A wire network of seven cells at flux 1/2 per square

· 1 2 3
4 5 · ·
6 7 · ·

Equal digits mark the unit squares of one cell, and thin wires follow the cells' outlines. With f = 1/2 flux quanta per square, bound the lowest eigenvalue λ of (−i d/ds − a)², where a is the vector potential along a wire and junctions are Kirchhoff. In a superconductor, λ sets the Little–Parks shift of Tc.

Bounds are rounded outwards (lower ones down, upper ones up). Percentages come from the printed bounds.

From the picture's lower left corner, the junctions are at A(2, 3), B(3, 3), C(1, 2), D(2, 2), E(3, 2), F(0, 1), G(1, 1), H(2, 1), I(1, 0). A ring of length P whose flux is δ from an integer costs at least (2πδ/P)². Share out each wire's kinetic energy among rings:

cells enclosed | wires | P | flux | level | share | share×level ≥
1 | AC AD CD | 4 | 1/2 | π²/16 | 1/2 | 0.308
2 | AB AD BE DE | 4 | 1/2 | π²/16 | 1/2 | 0.308
3 | BE BE′ | 4 | 1/2 | π²/16 | 1/2 | 0.308
4 | CF CG FG | 4 | 1/2 | π²/16 | 1/2 | 0.308
5 | CD CG DH GH | 4 | 1/2 | π²/16 | 1/2 | 0.308
6 | FG FI GI | 4 | 1/2 | π²/16 | 1/2 | 0.308
7 | GH GI HI | 4 | 1/2 | π²/16 | 1/2 | 0.308
1, 2, 3, 4, 5, 6, 7 | AB AC BE′ CF DE DH FI HI | 14 | 7/2 | π²/196 | 1/2 | 0.025

No wire's shares may exceed 1 in all, and each wire collects share×level from every ring through it. The phase θ is for later.

wire | cells beside it | ℓ | θ = 2πf∫x dy | share used | cost per probability
AB | 2 | 1 | 0 | 1 | 0.308 + 0.025 = 0.333
AC | 1 | 2 | −π | 1 | 0.308 + 0.025 = 0.333
AD | 1, 2 | 1 | −2π | 1 | 0.308 + 0.308 = 0.616
BE | 2, 3 | 1 | −3π | 1 | 0.308 + 0.308 = 0.616
BE′ | 3 | 3 | −4π | 1 | 0.308 + 0.025 = 0.333
CD | 1, 5 | 1 | 0 | 1 | 0.308 + 0.308 = 0.616
CF | 4 | 2 | 0 | 1 | 0.308 + 0.025 = 0.333
CG | 4, 5 | 1 | −π | 1 | 0.308 + 0.308 = 0.616
DE | 2 | 1 | 0 | 1 | 0.308 + 0.025 = 0.333
DH | 5 | 1 | −2π | 1 | 0.308 + 0.025 = 0.333
FG | 4, 6 | 1 | 0 | 1 | 0.308 + 0.308 = 0.616
FI | 6 | 2 | 0 | 1 | 0.308 + 0.025 = 0.333
GH | 5, 7 | 1 | 0 | 1 | 0.308 + 0.308 = 0.616
GI | 6, 7 | 1 | −π | 1 | 0.308 + 0.308 = 0.616
HI | 7 | 2 | −2π | 1 | 0.308 + 0.025 = 0.333

The cheapest wire bounds the whole, so λ ≥ 0.333, set by AB, AC, BE′, CF, DE, DH, FI and HI. From above, London's trial state has constant modulus. If its phase winds (0, 1, 0, 0, 1, 1, 0) times around the cells, its loop currents 2πj obey Kirchhoff's equations, with lengths as resistances and winding − flux as the source:

4j₁ − j₂ − j₅ = −1/2
−j₁ + 4j₂ − j₃ = 1 − 1/2
−j₂ + 4j₃ = −1/2
4j₄ − j₅ − j₆ = −1/2
−j₁ − j₄ + 4j₅ − j₇ = 1 − 1/2
−j₄ + 4j₆ − j₇ = 1 − 1/2
−j₅ − j₆ + 4j₇ = −1/2

Thus j ≈ (−0.0920, 0.0755, −0.1061, −0.0910, 0.0565, 0.0795, −0.0910), and Σj×(right side) ≈ 0.2958. Times 4π², over the total length 21, this gives λ ≤ 0.5561. The windings (0, 1, 0, 1, 0, 0, 1) give the next-lowest value, 0.6290.

Solving on each wire gives an exact count. The levels below k² number Σ⌊kℓ/π⌋ plus the negative pivots of the Hermitian matrix with diagonal Σ cot kℓ and off-diagonals −Σexp(iθ)/sin kℓ.

Here every kℓ is below π, so only the pivots count.

k | pivots, A to I | count
0.6679 | 2.77, 1.13, 2.32, 3.24, 1.33, 1.24, 3.28, 1.02, 0.0018 | 0
0.668 | 2.77, 1.13, 2.32, 3.23, 1.33, 1.24, 3.28, 1.02, −0.00024 | 1

The count gives 0.44609 ≤ λ ≤ 0.44623. The rings reach 75% of that upper bound, and London's exceeds it by 25%.

The three methods at this and other fields:

flux f | rings' bound, best shares | λ | London's bound | windings
1/16 | 0.0153 | 0.0265 to 0.0266 | 0.0268 | (0, 0, 0, 0, 0, 0, 0)
1/8 | 0.0590 | 0.104 to 0.105 | 0.108 | (0, 0, 0, 0, 0, 0, 0)
3/16 | 0.120 | 0.217 to 0.218 | 0.241 | (0, 0, 0, 0, 0, 0, 0)
1/4 | 0.206 | 0.313 to 0.314 | 0.407 | (0, 0, 0, 0, 1, 0, 0)
3/8 | 0.191 | 0.455 to 0.456 | 0.584 | (0, 1, 0, 0, 1, 1, 0)
1/2 | 0.333 | 0.44609 to 0.44623 | 0.557 | (0, 1, 0, 0, 1, 1, 0)